Half molecule, half atom: a lower bound for masses 1, 1/2 and 5 and charges −1, −1 and 1

In the 3D continuum (ħ = 1), three particles with masses 1, 1/2 and 5 and charges −1, −1 and 1 have
H = p₁²/2 + p₂² + p₃²/10 + 1/r₁₂ − 1/r₁₃ − 1/r₂₃.
E is the bottom of the spectrum at zero total momentum.

Final and intermediate bounds are rounded outwards (lower ones down, upper ones up), with their coefficients and those of P rounded in the safe direction. Gaps come from the printed bounds.

1. The split. H is the sum of a molecule with 1 and 2 fixed and an atom with 3 fixed, so E is at least the sum of their lowest energies:
H′ = p₃²/10 + 0.16(1.05/r₁₂ − 1/r₁₃ − 1/r₂₃),
H″ = p₁²/2 + p₂² + 0.832/r₁₂ − 0.84/r₁₃ − 0.84/r₂₃.
By scaling, H′ is at least 5·0.16² times the least value of ε + 1.05/R, where ε is the lowest level of h = −∇²/2 − 1/r₁ − 1/r₂ with centres R apart.

2. The molecule at a few distances. Put ξ = (r₁ + r₂)/R, η = (r₂ − r₁)/R, x = η² and ψ = (ξ + c)^σ·e^(−pξ)P(x), with σ = 2R/(2p) − 1. Then hψ/ψ + 2p²/R² = (GP/P − f)/(2r₁r₂), where y = 1/(ξ + c),
f = σ[2pc + σ + 1 − 2(p(c² − 1) + cσ)y + (σ − 1)(c² − 1)y²] and GP = (1 − x)(p²P − 2P′ − 4xP″) + 4xP′.
By Barta's inequality, P > 0 and GP ≥ P·max f prove that h is at least −2p²/R². P comes from the power series, and a polynomial is nonnegative on [0, 1] if its coefficients' running sums are.
R = 1.6, p = 1.25: σ = 3.2/2.5 − 1 = 0.28, and c = 0.9 gives f ≤ 0.989 − 0.008y + 0.039y² ≤ 0.996 for 0 < y ≤ 1/1.9. P = 1 + 0.283x + 0.024x² has GP − 0.996P = 0.0005 + 0.0078195x + 0.0514085x² − 0.0375x³ ≥ 0. So R²ε ≥ −3.125.
R = 3.9, p = 2.48: σ = 7.8/4.96 − 1 ≈ 0.57258, and c = 0.896 gives f ≤ 3.446 − 0.027y + 0.049y² ≤ 3.446 for 0 < y ≤ 1/1.896. P = 1 + 1.352x + 0.468x² + 0.077x³ has GP − 3.446P = 0.0004 + 0.0019488x + 0.0003184x² + 0.5638516x³ − 0.4735808x⁴ ≥ 0. So R²ε ≥ −12.3008.
R = 9.6, p = 5.31: σ = 19.2/10.62 − 1 ≈ 0.80791, and c = 0.927 gives f ≤ 9.415 − 0.003y + 0.022y² ≤ 9.420 for 0 < y ≤ 1/1.927. P = 1 + 9.38x + 17x² + 13.1x³ + 5.69x⁴ + 1.63x⁵ has GP − 9.420P = 0.0161 + 0.203718x + 1.714282x² − 1.80679x³ + 0.447099x⁴ + 49.469234x⁵ − 45.959643x⁶ ≥ 0. So R²ε ≥ −56.3922.

3. Between them. R²ε is concave, since in units of R the operator R²h is linear in R. So it lies above its chords, and for U = ε + 1.05/R:
R ≤ 0.75: the united atom gives R²ε ≥ −2R², and U ≥ −0.6.
0.75 to 1.6: R²ε ≥ 0.639 − 2.353R, so U ≥ 0.639/R² − 1.303/R ≥ −0.665, with the minimum at R ≈ 0.981.
1.6 to 3.9: R²ε ≥ 3.259 − 3.990R, so U ≥ 3.259/R² − 2.94/R ≥ −0.664, with the minimum at R ≈ 2.22.
3.9 to 9.6: R²ε ≥ 17.869 − 7.736R, so U ≥ 17.869/R² − 6.686/R ≥ −0.626, with the minimum at R ≈ 5.35.
R ≥ 9.6: ε rises with R (Lieb and Simon), so U ≥ −56.3922/9.6² ≥ −0.612.
So H′ ≥ −5·0.16²·0.665 ≥ −0.0852.

4. The atom. Without 0.832/r₁₂ the ground state is exp(−0.84r₁₃ − 0.42r₂₃), at −0.3528 − 0.1764 = −0.5292, and the next level is 0.1323 higher. The bare ground state has ⟨r₁₂⟩ = 3/1.68 + 3/0.84 − (3·0.84² + 7·0.84·0.42 + 3·0.42²)/(2·1.26³) ≤ 4.079, so by Cauchy–Schwarz 0.832/r₁₂ is at least 0.832/4.079 times its projector. That lifts this one state and leaves the next level where it is.
H″ ≥ −0.5292 + min(0.832/4.079, 0.1323) = −0.3969. Together, E ≥ −0.0852 − 0.3969 = −0.4821.

5. Bazley's bound on the whole of H. With p₃² dropped, the bare state exp(−r₁₃ − r₂₃/2) has ⟨r₁₂⟩ = 185/54, and the same projection gives E ≥ −3/4 + min(1/(185/54), 3/16) = −0.5625.

6. A trial state. Any state's mean energy bounds E from above. Put r₁₂ = x + y, r₁₃ = x + z, r₂₃ = y + z, with volume r₁₂r₁₃r₂₃ dx dy dz. For the weight exp(−αx − βy − γz), let Π = αβγ. In units of 1/Π³, the overlap (the integral of 1) is 2(α + β + γ)(αβ + αγ + βγ) − 4Π, and the integral of 1/r₁₂ is 2α²β² + (α + β + γ)Π. By parts, ψ = e^(−F) has ⟨p²⟩ = ⟨∇²F⟩/2. Take ψ = exp(−6r₁₃ − r₂₃/2).
ψ² has (α, β, γ) = (12, 1, 13), Π = 156 and overlap 2·26·181 − 4·156 = 8788. 1/r₁₂ gives 2·12² + 4056 = 4344, 1/r₁₃ gives 2·156² + 4056 = 52728 and 1/r₂₃ gives 2·13² + 4056 = 4394.
Then p₁² gives 6·52728 = 316368, p₂² gives (1/2)·4394 = 2197 and p₃² gives 6·52728 + (1/2)·4394 = 318565. The kinetic energy is (1/2)·316368 + 2197 + 0.1·318565 = 384475/2 and the net attraction is −4344 + 52728 + 4394 = 52778.
Multiplying the exponents by λ gives ⟨H⟩ ≤ 21.875λ² − 6.0056λ. At λ ≈ 0.1373, E ≤ −6.0056²/(4·21.875) ≤ −0.4121. That fails to prove binding: an atom with the other particle far away does better, E ≤ −5/12 ≤ −0.4166.

Result: −0.4821 ≤ E ≤ −0.4166. Relative to the separate atom's binding, 0.4166, the gaps are 15.7% (molecule plus atom) and 35.0% (Bazley).

Second case. Three particles with masses 1, 1/2 and 5 and charges −1, −1 and 5/4 have
H = p₁²/2 + p₂² + p₃²/10 + 1/r₁₂ − 5/(4r₁₃) − 5/(4r₂₃).

1. The split.
H′ = p₃²/10 + 0.2(1.05/r₁₂ − 1/r₁₃ − 1/r₂₃),
H″ = p₁²/2 + p₂² + 0.79/r₁₂ − 1.05/r₁₃ − 1.05/r₂₃.
By scaling, H′ is at least 5·0.2² times the least value of ε + 1.05/R, where ε is the lowest level of h = −∇²/2 − 1/r₁ − 1/r₂ with centres R apart.

2. The molecule at a few distances.
R = 1.3, p = 1.07: σ = 2.6/2.14 − 1 ≈ 0.21495, and c = 0.9 gives f ≤ 0.676 + 0.005y + 0.033y² ≤ 0.688 for 0 < y ≤ 1/1.9. P = 1 + 0.22x has GP − 0.688P = 0.0169 + 0.275618x − 0.251878x² ≥ 0. So R²ε ≥ −2.2898.
R = 2.2, p = 1.61: σ = 4.4/3.22 − 1 ≈ 0.36646, and c = 0.9 gives f ≤ 1.563 − 0.017y + 0.045y² ≤ 1.567 for 0 < y ≤ 1/1.9. P = 1 + 0.51x + 0.08x² has GP − 1.567P = 0.0051 + 0.030701x + 0.360037x² − 0.207368x³ ≥ 0. So R²ε ≥ −5.1842.
R = 4.2, p = 2.63: σ = 8.4/5.26 − 1 ≈ 0.59696, and c = 0.9 gives f ≤ 3.780 − 0.044y + 0.046y² ≤ 3.78 for 0 < y ≤ 1/1.9. P = 1 + 1.56x + 0.61x² + 0.11x³ has GP − 3.78P = 0.0169 + 0.016664x + 0.023145x² + 0.74575x³ − 0.760859x⁴ ≥ 0. So R²ε ≥ −13.8338.
R = 8.1, p = 4.57: σ = 16.2/9.14 − 1 ≈ 0.77243, and c = 0.9 gives f ≤ 7.724 + 0.268y + 0.034y² ≤ 7.875 for 0 < y ≤ 1/1.9. P = 1 + 6.5x + 8.55x² + 4.88x³ + 1.6x⁴ has GP − 7.875P = 0.0099 + 0.07945x + 0.082795x² + 0.282417x³ + 34.097528x⁴ − 33.41584x⁵ ≥ 0. So R²ε ≥ −41.7698.

3. Between them.
R ≤ 0.75: the united atom gives R²ε ≥ −2R², and U ≥ −0.6.
0.75 to 1.3: R²ε ≥ 0.463 − 2.118R, so U ≥ 0.463/R² − 1.068/R ≥ −0.616, with the minimum at R ≈ 0.867.
1.3 to 2.2: R²ε ≥ 1.891 − 3.216R, so U ≥ 1.891/R² − 2.166/R ≥ −0.621, with the minimum at R ≈ 1.75.
2.2 to 4.2: R²ε ≥ 4.330 − 4.325R, so U ≥ 4.330/R² − 3.275/R ≥ −0.620, with the minimum at R ≈ 2.64.
4.2 to 8.1: R²ε ≥ 16.255 − 7.164R, so U ≥ 16.255/R² − 6.114/R ≥ −0.575, with the minimum at R ≈ 5.32.
R ≥ 8.1: ε rises with R (Lieb and Simon), so U ≥ −41.7698/8.1² ≥ −0.637.
So H′ ≥ −5·0.2²·0.637 = −0.1274.

4. The atom. Without 0.79/r₁₂ the ground state is exp(−1.05r₁₃ − 0.525r₂₃), at −0.55125 − 0.275625 = −0.826875, and the next level is 0.20671875 higher. The bare ground state has ⟨r₁₂⟩ = 3/2.1 + 3/1.05 − (3·1.05² + 7·1.05·0.525 + 3·0.525²)/(2·1.575³) ≤ 3.263, so by Cauchy–Schwarz 0.79/r₁₂ is at least 0.79/3.263 times its projector.
H″ ≥ −0.826875 + min(0.79/3.263, 0.20671875) ≥ −0.6202. Together, E ≥ −0.1274 − 0.6202 = −0.7476.

5. Bazley's bound on the whole of H. With p₃² dropped, the bare state exp(−5r₁₃/4 − 5r₂₃/8) has ⟨r₁₂⟩ = 74/27, and the same projection gives E ≥ −75/64 + min(1/(74/27), 75/256) = −225/256 ≥ −0.8790.

6. A trial state. Take ψ = exp(−3r₁₃ − r₂₃/2).
ψ² has (α, β, γ) = (6, 1, 7), Π = 42 and overlap 2·14·55 − 4·42 = 1372. 1/r₁₂ gives 2·6² + 588 = 660, 1/r₁₃ gives 2·42² + 588 = 4116 and 1/r₂₃ gives 2·7² + 588 = 686.
Then p₁² gives 3·4116 = 12348, p₂² gives (1/2)·686 = 343 and p₃² gives 3·4116 + (1/2)·686 = 12691. The kinetic energy is (1/2)·12348 + 343 + 0.1·12691 = 7786.1 and the net attraction is −660 + (5/4)·4116 + (5/4)·686 = 10685/2.
Multiplying the exponents by λ gives ⟨H⟩ ≤ 5.675λ² − 3.8939λ. At λ ≈ 0.3431, E ≤ −3.8939²/(4·5.675) ≤ −0.6679.

Result: −0.7476 ≤ E ≤ −0.6679. Relative to the trial state's total binding, 0.6679, the gaps are 11.9% (molecule plus atom) and 31.6% (Bazley). A large basis gives −0.6728 (uncertified), 0.0748 above the lower bound and 0.0049 below the upper.